Extended Bose–Hubbard model on the triangular lattice at filling 1/3

Each site of the infinite triangular lattice holds any number of bosons, n = b†b. A site has 6 neighbours.
H = −Σ_⟨ij⟩ K_ij + 6 Σ_⟨ij⟩ n_i n_j + Σ u_i, with K_ij = b_i†b_j + h.c. and u = 20n(n − 1).
Bound e, the lowest energy per site at mean density ⟨n⟩ = 1/3.

Bounds and percentage ranges are rounded outwards (lower ends down, upper ends up), and the tail's coefficients down. Gaps and other percentages come from the printed numbers.

Anderson's bound writes H as a sum of overlapping cluster Hamiltonians h, each at least its lowest level. A chemical potential handles the density: replacing u by v = u + 6n shifts e by 2. Each h conserves N = Σ n, so small N can be diagonalized (levels at or near the minimum are rounded down, to certified floors). For the tail of large N, h is bounded by a sum of one-site floors, since ±K_ij ≤ n_i + n_j, and n_i n_j ≥ 0.
A bond has h = −K₁₂ + 6n₁n₂ + (1/6)(v₁ + v₂). On |1, 1⟩, |2, 0⟩ (symmetrized) it is [8, −2; −2, 26/3]. For N = 0…2 the lowest levels are 0, −0.0001, 6.306. For whole n the floor is (10/3)n² − (10/3)n ≥ 0 on each end, so h ≥ 0 for all N. So e ≥ −2 + 3 × (−0.0001) ≥ −2.001.

For the star of bonds around a site, let h be 0.14u + 0.03n at the centre, plus the mean of 0.86u − 1.21n − 3K + 18n n_centre over its 6 neighbours. For N = 0…4 the lowest levels are 0, −1.3161, −1.13, −1.093, −1.141, and none is below −1.312 from there to N = 8. For whole n the floor is 2.8n² − 5.77n ≥ 5n − 10.34 on the centre and (43/15)n² − 3.5684n ≥ 5n − 5.7018 on each of 6 tips, so h ≥ 5N − 44.5508, which is at least 0.4492 from N = 9 on. The stars add up to H with u replaced by u − 1.18n, so e ≥ 59/150 − 1.3161 ≥ −0.923.

Trial states bound e from above. The best Gutzwiller product of one-site states that was found has n = 1 on 1 of 3 sites, and n = 0 on 2 of 3 sites. On-site energy 0, neighbours' interaction 0 and hopping 0 give, allowing 0.001 for rounding errors, e ≤ 0.001. Products of clusters of 2 sites, holding 1/6 of the bonds, give −0.027. Those of 3 sites, holding 1/3 of the bonds, give −0.060.

In the table, a cluster's bonds first have equal weights within a class, each with its share of its ends. Then each u, n, K_ij and n_i n_j gets its own weight. The chemical potential is optimized for every entry. Sectors up to the listed N are certified one by one, on symmetric states, which hold the lowest level by Perron–Frobenius. A double star is a bond and every bond that touches it. A star's rim is the bonds among its tips. 'With all neighbours' adds every adjacent site, and all bonds among them. An asterisk means that the tail's floor is reached, so a higher N could do better. Gaps from the reweighted bounds to −0.060 are relative to T = 0.126, the size of the hopping energy in the cluster product.
clusters | sites | N ≤ | states in the largest sector | e ≥ (equal) | e ≥ (reweighted) | gap | seconds
bonds | 2 | 24 | 13 | −2.001 | −2.001 | 1540% | 0.1
triangles | 3 | 4 | 4 | −2.001 | −2.001 | 1540% | 0.04
two triangles on one bond | 4 | 5 | 20 | −1.112 | −1.029 | 769% | 0.1
stars | 7 | 10 | 125 | −1.201 | −0.923 | 685% | 0.3
stars with their rims | 7 | 10 | 772 | −0.729 | −0.488* | 340% | 0.9
double stars | 10 | 16 | 50982 | −0.768 | −0.528* | 371% | 28
bonds with all neighbours | 10 | 13 | 125972 | −0.619 | −0.444* | 305% | 72

For the bonds with all neighbours, leaving the weights of n, of u or of the bonds unoptimized gives −0.456, −0.446 or −0.577. With all weights free, also making equivalent sites agree on every P(n) up to n = 4 adds nothing visible. Thus −0.444 ≤ e ≤ −0.060, and the Gutzwiller bound is too high by 48% to 354% of T.

With the hopping scaled by s, using reweighted stars with their rims:
s | e ≥ | Gutzwiller e ≤ | its largest |⟨b⟩|
1/4 | −0.024 | 0.001 | 0
1/2 | −0.103 | 0.001 | 0
3/4 | −0.256 | 0.001 | 0
5/4 | −0.818 | 0.001 | 0
3/2 | −1.242 | −0.263 | 0.53
2 | −2.134 | −1.108 | 0.54
As e is concave in s, the true hopping energy at s = 1 is at least (−2.134 + 0.06)/1 = −2.074 and at most (−0.06 + 0.024)/0.75 = −0.048.